Is there a gap in a qubit chain with the move 0111 ↔ 1011?

Each site of an infinite chain has the states |0⟩, |1⟩, and H = Σhᵢ, where hᵢ acts on 4 consecutive sites as P₁ + P₂, with orthogonal projectors on
P₁: 2|0111⟩ − |1011⟩
P₂: |1100⟩
Bound Δ, the infimum of the positive spectrum over all finite defects and domain walls between zero-energy states.

All bounds are rounded outwards (lower ones down, upper ones up). The percentage width comes from the printed bounds.

The moves conserve the count N(1). Up to period 3, the repeating patterns on which no term acts are 0, 1, 01 and 001.

Upper bounds. H maps a finite defect in such patterns only to other shapes and positions of it, and any positive level among these is at least Δ (z is the Bloch phase per step, tried at ±1). A search of hundreds of defects for low levels gave these examples:
- …111 0 111… only hops, in steps of 1. On it 5H = 5 − 2z − 2z⁻¹. At z = 1 this is 1/5.
- …111 0011 1010… and …111 0101 1010… form a closed class, which stays in place. On it 5H = [[9,−2], [−2,1]]. Here the lowest level is (5 − 2√5)/5 ≤ 0.1056.
- …000 11111 1010… belongs to a closed class of 12 shapes, which stays in place. Here the lowest level is at most 0.0148725.

On 5 sites, h₁+h₂ splits the strings on which it acts into connected classes:
00111 01011 (and 1 more with this spectrum): [[4,−2], [−2,1]]/5, eigenvalues 0, 1
01100 (and 3 more with this spectrum): 1
01111 10111 11011: [[4,−2,0], [−2,5,−2], [0,−2,1]]/5, eigenvalues 0, 3/5, 7/5

On 7 sites, h₁+h₂+h₃+h₄ has these lowest classes:
0000111 0001011 (and 6 more with this spectrum): [[4,−2], [−2,1]]/5, eigenvalues 0, 1
0001100 (and 21 more with this spectrum): 1
0001111 0010111 0011011 (and 2 more with this spectrum): [[4,−2,0], [−2,5,−2], [0,−2,1]]/5, eigenvalues 0, 3/5, 7/5
0011111 0101111 0110111 0111011 1001111 1010111 1011011: [[4,−2,0,0,0,0,0], [−2,5,−2,0,0,0,0], [0,−2,5,−2,0,0,0], [0,0,−2,5,0,0,−2], [0,0,0,0,4,−2,0], [0,0,0,0,−2,5,−2], [0,0,0,−2,0,−2,2]]/5, eigenvalues 0, 0.338, 0.561, 0.780, 1.22, …
0111110 1011110 1101110 1110110: [[4,−2,0,0], [−2,5,−2,0], [0,−2,5,−2], [0,0,−2,1]]/5, characteristic polynomial x(x − 1)(25x² − 50x + 17), eigenvalues 0, (5 − 2√2)/5, 1, (5 + 2√2)/5
0111111 1011111 1101111 1110111 1111011: [[4,−2,0,0,0], [−2,5,−2,0,0], [0,−2,5,−2,0], [0,0,−2,5,−2], [0,0,0,−2,1]]/5, characteristic polynomial x(25x² − 40x + 11)(25x² − 60x + 31), eigenvalues 0, (4 − √5)/5, (6 − √5)/5, (4 + √5)/5, (6 + √5)/5
1100111 1101011: [[9,−2], [−2,1]]/5, characteristic polynomial 5x² − 10x + 1, eigenvalues (5 − 2√5)/5, (5 + 2√5)/5

Lower bounds. Let εₘ be the least nonzero level of m consecutive terms with open ends. Terms more than 3 apart commute, so their products are ≥ 0, and ‖h‖ ≤ 1. Squaring the block and adding its translates, as Knabe did, then gives Δ ≥ (mεₘ − 3²)/(m − 3), which no length below makes positive. More flexibly, a semidefinite program makes Σᵢⱼhᵢhⱼ/(m − |i − j|) − γΣhᵢ/m + Y⊗1 − 1⊗Y ≥ 0 on the block, where Y acts on the excited states of m − 1 terms, within each class of strings that they connect. Over all translates Y cancels and only distant products are missing, so H² ≥ γH and Δ ≥ γ.
m | largest matrix | εₘ ≥ | in the class of | unknowns in Y | γ | seconds
4 | 7 | 0.1055 | 1100111 | 29 | fails (≈ −0.20) | 0.07
5 | 12 | 0.0148 | 00111111 | 93 | fails (≈ −0.10) | 0.1
6 | 18 | 0.0148 | 000111111 | 287 | fails (≈ −0.077) | 0.2
7 | 30 | 0.0148 | 0000111111 | 804 | fails (≈ −0.021) | 0.6
8 | 55 | 0.0148 | 00000111111 | 2313 | 0.014843 | 11
9 | 88 | 0.0148 | 000000111111 | 6583 | 0.0148724 | 65

What mattered at m = 8. Each version of that inequality is limited by a worst block state (uncertified), whose products at distance 0, 1, … add up to about the best γ, in units of its energy. With Y = 0 it has 9, 9, 9, 28, 11, 11, 21, 2% of its energy on successive terms (averaged over degenerate states), whereas Y forces equal shares.
version | % of its energy in the leading parts of h | products by distance | γ
Y = 0 | P₁: 55, P₂: 45 | 1.000, −0.148, ≈0, −1.359, 0.0001, ≈0, ≈0, ≈0 | none
no products beyond distance 3 | P₁: 67, P₂: 33 | 1.000, −0.067, 0.0003, −0.969 | none
full | P₁: 60, P₂: 40 | 1.0000, −0.1729, 0.0001, −0.8132, 0.0002, 0.0002, 0.0004, ≈0 | 0.014843

So 0.0148724 ≤ Δ ≤ 0.0148725, a width of under 0.001% of the upper bound.